Exactly solvable pieces for the spin-3/2 Heisenberg model on a bond-depleted dice lattice, J = (1, 1, 1)

Spins 3/2 sit on an infinite dice lattice with 1/6 of its bonds removed. Its 2D cell has six sites (A, B, C1, C2, D1, D2), and D1(1,0) is D1 shifted by (1,0) cells. Each cell's ten bonds form three symmetry classes:
class 1, J₁ = 1: A–D1, A–D1(1,0), A–D2, A–D2(1,0) (making one-dimensional strands)
class 2, J₂ = 1: B–C1, B–C1(1,0), B–C2, B–C2(1,0) (making one-dimensional strands)
class 3, J₃ = 1: A–C1, A–C2(0,−1) (making three-site paths)
H = Σ J Sᵢ·Sⱼ counts each bond once, with ħ = 1. Bound the ground-state energy per site, e.

Decimal bounds are rounded outwards (lower ones down, upper ones up). Gaps and percentages come from the printed numbers.

Let cₖ be the mean of ⟨S·S⟩ over class k. The classes have 2/3, 2/3 and 1/3 bonds per site, so e = (2/3)c₁ + (2/3)c₂ + (1/3)c₃. An operator inequality on a small piece, averaged over its symmetry copies, constrains c₁, c₂ and c₃ in any state. Minimizing e under such constraints gives a lower bound. A piece's sites are numbered as listed, and a sum of spins shares its letter with its quantum number.

Single bonds allow −15/4 ≤ c₁, c₂, c₃ ≤ 9/4, so e ≥ −25/4, with the optimum c = (−15/4, −15/4, −15/4).

Stars.
(a) On the four-arm star {B, C1, C2, C1(1,0), C2(1,0)}, K = S₂+S₃+S₄+S₅ and T = S₁+K give S₁·K = (1/2)T(T+1) − (1/2)K(K+1) − 15/8, with minimum −21/2 at (K, T) = (6, 9/2) (next −9 at (5, 7/2), then −15/2 at (4, 5/2)). Its four bonds of class 2 give 4c₂ ≥ −21/2, which the last optimum's −15 violates.
(b) On the six-arm star {A, C1, D1, D2, C2(0,−1), D1(1,0), D2(1,0)}, K = S₂+…+S₇ and T = S₁+K give S₁·K = (1/2)T(T+1) − (1/2)K(K+1) − 15/8, with minimum −15 at (K, T) = (9, 15/2) (next −27/2 at (8, 13/2), then −12 at (7, 11/2)). Its bonds 1–3, 1–4, 1–6, 1–7 (class 1) and 1–2, 1–5 (class 3) give 4c₁ + 2c₃ ≥ −15, which the last optimum's −45/2 violates.
By (a) and (b), e = (1/6)(4c₂) + (1/6)(4c₁ + 2c₃) ≥ −7/4 − 5/2 = −17/4, now at c = (−21/8, −21/8, −9/4).

Complete multipartite pieces.
(c) On the square {A, A(1,0), D1(1,0), D2(1,0)} (opposite corners first), K = S₁+S₂, L = S₃+S₄ and T = K+L give K·L = (1/2)T(T+1) − (1/2)L(L+1) − (1/2)K(K+1), with minimum −12 at (K, L, T) = (3, 3, 0) (next −11 at (3, 3, 1)). Its four bonds of class 1 give 4c₁ ≥ −12, which the last optimum's −21/2 satisfies.
They gain nothing, as c = (−21/8, −21/8, −9/4) still satisfies both inequalities kept for these pieces. The other is 4c₂ ≥ −12, from equal weights on the square {B, B(1,0), C1(1,0), C2(1,0)} (opposite corners first).

Trial states give upper bounds.
Put C1, C2, D1 and D2 down and A and B up in every cell. Then 4 of 4, 4 of 4 and 2 of 2 bonds are antiparallel, so c = (−9/4, −9/4, −9/4) and e ≤ −15/4 = −3.75.
On each antiparallel bond, with i up and j down, now apply exp(−2iθ SˣᵢSʸⱼ), and write s = sin θ, u = cos θ. These gates commute, and a partner of spin S shortens a site's mean spin by u^(2S). Summing 2S over a site's partners gives m = 18 (A), 12 (B), 9 (C1, C2) and 6 (D1, D2). With g = uᵐ⁻¹, a gated bond's ⟨S·S⟩ is multiplied by gᵢgⱼ + s(gᵢ + gⱼ):
  c₁ = −(9/4)u²² − (9/4)su⁵ − (9/4)su¹⁷
  c₂ = −(9/4)u¹⁹ − (9/4)su⁸ − (9/4)su¹¹
  c₃ = −(9/4)u²⁵ − (9/4)su⁸ − (9/4)su¹⁷
At s = 0.09, c ≈ (−2.4448, −2.4724, −2.4175) and e ≤ −4.0839.

Each row keeps the pieces above it, except in the last column. Gaps run from the exact fractions above to the −4.0839 of the gated state, relative to its magnitude.
pieces added | inequalities kept for these pieces (the strongest for each left side) | e ≥ | gap | e ≥ from these and single bonds
single bonds | 6 | −6.2500 | 53% | −6.2500
stars | 9 | −4.2500 | 4.1% | −4.2500
complete multipartite pieces | 2 | −4.2500 | 4.1% | −5.2500
The last column also rests on:
  for complete multipartite pieces, e = (1/3)c₃ + (1/6)(4c₁) + (1/6)(4c₂) ≥ −5/4 − 2 − 2 = −21/4
Of the inequalities kept in all rows together, seven aren't printed above, as no bound in the table needs them.

So −4.2500 ≤ e ≤ −4.0839. The gated state leaves slack 0.6104 in (a) and 0.3858 in (b). Multiplied by 1/6 and 1/6, that is 61% and 39% of the gap of 0.1661. With e ≤ −4.0839, single bonds and the lettered inequalities force −3.000 ≤ c₁ ≤ −1.625; −2.625 ≤ c₂ ≤ −2.375; c₃ ≤ −1.001. Separable pairs have c₂ ≥ −9/4, so there are entangled bonds in class 2.

Varying J₃ alone also uses:
  2c₁ + 2c₃ ≥ −21/2, from equal weights on the four-arm star {A, C1, D1, D2, C2(0,−1)}
  4c₁ ≥ −21/2, from equal weights on the four-arm star {A, D1, D2, D1(1,0), D2(1,0)}
The bound is then a broken line:
J₃ | optimal c | e ≥
0 to 1 | (−21/8, −21/8, −9/4) | −7/2 − (3/4)J₃
1 to 2 | (−9/4, −21/8, −3) | −13/4 − J₃